Sums of squares for the gap of a 5-state chain with a matrix-product ground state

On an infinite chain with the states |0⟩, |1⟩, |2⟩, |3⟩, |4⟩, Ω has amplitudes ⋯A(s₁)A(s₂)⋯, where
A(0) = [[0,0,2], [−2,0,0], [0,0,0]]
A(1) = [[1,0,0], [0,0,0], [0,0,1]]
A(2) = [[0,1,0], [0,0,1], [−1,0,0]]
A(3) = [[1,0,0], [0,−1,0], [0,0,−1]]
A(4) = [[0,0,0], [1,0,0], [0,−2,0]]
In H = Σhᵢ, each h projects 2 adjacent sites on the kernel of their density matrix in Ω. Bound the bulk gap Δ.

All bounds are rounded outwards (lower ones down, upper ones up). The percentage width comes from the printed bounds.

The entries of A(s₁)A(s₂) give the 2-site states that occur in Ω:
(1,1): −2|02⟩ + |11⟩ + |13⟩ − 2|20⟩ + |24⟩ + |31⟩ + |33⟩
(1,2): −4|04⟩ + |12⟩ − |23⟩ + |32⟩
(1,3): 2|01⟩ − 2|03⟩ + 2|10⟩ + |22⟩ + 2|30⟩
(2,1): −2|01⟩ − 2|03⟩ − |22⟩ + 2|30⟩ − |34⟩ + |41⟩ + |43⟩
(2,2): −2|02⟩ − 2|24⟩ + |33⟩ + |42⟩
(2,3): −4|00⟩ + |21⟩ − |23⟩ − |32⟩ + 2|40⟩
(3,1): −|12⟩ − |21⟩ − |23⟩ + |32⟩ + 4|40⟩ − 2|44⟩
(3,2): −2|14⟩ − |22⟩ + 2|34⟩ + 2|43⟩
(3,3): |11⟩ − |13⟩ − 2|20⟩ − |31⟩ + |33⟩ − 2|42⟩
They span 9 of 25 dimensions. Products of length 2 span all 3×3 matrices and 3 sites have exactly 9 zero-energy states. So on any longer stretch those differ only by their end indices, and Ω is the infinite chain's only one. The range of h, split into the parts P that it does not mix, is the orthogonal complement, spanned by these vectors:
P₁: |00⟩ + 2|21⟩ + |40⟩ + |44⟩; |04⟩ + 2|12⟩ − |23⟩ + |32⟩; 2|21⟩ + |23⟩ + |32⟩ − |44⟩; |00⟩ + 2|21⟩ − |23⟩ − |32⟩ − |44⟩; |00⟩ + 2|12⟩ − 2|32⟩ + |40⟩
P₂: |03⟩ + |30⟩; |14⟩ + |34⟩ + |41⟩; |14⟩ − |41⟩ + |43⟩; |01⟩ − |10⟩ − |34⟩ + |43⟩; |03⟩ + |10⟩ − |34⟩ + |43⟩; |01⟩ + |14⟩ − 2|22⟩
P₃: |13⟩ − |31⟩; |02⟩ + |11⟩ + |33⟩ + |42⟩; |20⟩ + |31⟩ + |33⟩ − |42⟩; 2|11⟩ + |20⟩; |02⟩ + |13⟩ − |20⟩ − 2|24⟩ + 2|31⟩ − |33⟩ − |42⟩

The transfer map E(X) = ΣA(s)XA(s)ᵀ is [[2,1,4], [5,1,1], [1,4,2]] on X₁₁,X₂₂,X₃₃ and [[−1,1,−4], [−2,1,−1], [−1,0,0]] on X₁₂,X₂₃,X₃₁ (likewise transposed). From (x − 7)(x² + 2x + 9)(x³ − 3x + 3)² = 0 its top eigenvalue is λ = 7, with left eigenvector L = diag(26, 21, 25) and right R = diag(1, 1, 1). The next in modulus is 3.00e^(±0.61πi), so the correlation length is 1.18.

One site has density matrix [[188,0,0,0,−42], [0,51,0,1,0], [0,0,72,0,0], [0,1,0,72,0], [−42,0,0,0,121]]/504. A single mode Σₓe^(ikx)(Oₓ − ⟨O⟩)Ω is orthogonal to Ω, so Δ is at most its energy f/S, where f and S are the Fourier sums over all x of ⟨O₀†HOₓ⟩ and of the connected Cₓ = ⟨O₀†Oₓ⟩. Cₓ and S come from unrounded values. The 9 best distinct bounds from the |s⟩⟨t|, with k the best multiple of π/2 or π/3 for each O:
O | ⟨O⟩ | C₀, C₁, C₂ | f | k | S | Δ ≤
|0⟩⟨0| | 47/126 | 0.234, −0.0439, −0.0141 | 0.2365 − 0.05401 cos k | 2π/3 | 0.3204 | 0.823
|0⟩⟨1| | 0 | 17/168, 13/441, 13/3087 | 0.06845 + 0.01473 cos k | 0 | 0.1723 | 0.483
|0⟩⟨2| | 0 | 1/7, 13/441, −5/6174 | 0.0971 + 0.00392 cos k | 0 | 454/2275 | 0.507
|0⟩⟨3| | 0 | 1/7, −47/882, 131/6174 | 0.0971 − 0.0114 cos k | π | 214/693 | 0.352
|0⟩⟨4| | −1/12 | 235/1008, −1/144, −25/7056 | 0.1804 − 0.008203 cos k | 2π/3 | 0.2489 | 0.742
|2⟩⟨4| | 0 | 121/504, −1/84, 25/1764 | 0.2685 + 0.01744 cos k | π | 0.3002 | 0.837
|4⟩⟨1| | 0 | 17/168, 0, 25/6174 | 0.0991 − 0.00766 cos k | 0 | 55/504 | 0.838
|4⟩⟨2| | 0 | 1/7, −1/84, 25/1764 | 0.1358 + 0.002802 cos k | π | 0.2029 | 0.656
|4⟩⟨4| | 121/504 | 0.182, −0.0293, −0.0229 | 0.1497 − 0.02041 cos k | 2π/3 | 0.2611 | 0.613
Optimizing a plane wave of one tensor B that replaces the A's on 1, 2, 3 sites (36, 180, 900 parameters, 8 s) gives Δ ≤ 0.140, 0.115, 0.112 at k = π.

Lower bounds. Let εₘ be the least nonzero level of m consecutive terms with open ends. Terms more than 1 apart commute, so their products are ≥ 0, and ‖h‖ ≤ 1. Squaring the block and adding its translates, as Knabe did, then gives Δ ≥ (mεₘ − 1)/(m − 1), which no length below makes positive. More flexibly, a semidefinite program makes Σᵢⱼhᵢhⱼ/(m − |i − j|) − γΣhᵢ/m + Y⊗1 − 1⊗Y ≥ 0 on the block, where Y acts on the excited states of m − 1 terms, within each class of strings that they connect. Over all translates Y cancels and only distant products are missing, so H² ≥ γH and Δ ≥ γ.
m | largest matrix | εₘ ≥ | unknowns in Y | γ | seconds
2 | 42 | 0.0698 | 51 | fails (≈ −0.54) | 0.05
3 | 209 | 0.0746 | 2301 | 0.0566 | 6

What mattered at m = 3. Each version of that inequality is limited by a worst block state (uncertified), whose products at distance 0, 1, … add up to about the best γ, in units of its energy. With Y = 0 it has 42, 52, 6% of its energy on successive terms, whereas Y forces equal shares.
version | % of its energy in the leading parts of h | products by distance | γ
Y = 0 | P₁: 38, P₃: 33, P₂: 29 | 1.000, −1.399, 0.040 | none
no products beyond distance 1 | P₁: 37, P₂: 35, P₃: 28 | 1.000, −1.232 | none
full | P₁: 38, P₂: 35, P₃: 27 | 1.0000, −1.0628, 0.1195 | 0.0566
The best trial state puts 34, 38, 28% of its energy in P₁, P₂, P₃.

So 0.0566 ≤ Δ ≤ 0.112, a width of 49% of the upper bound. A ring of 6 sites has gap 0.109 (uncertified).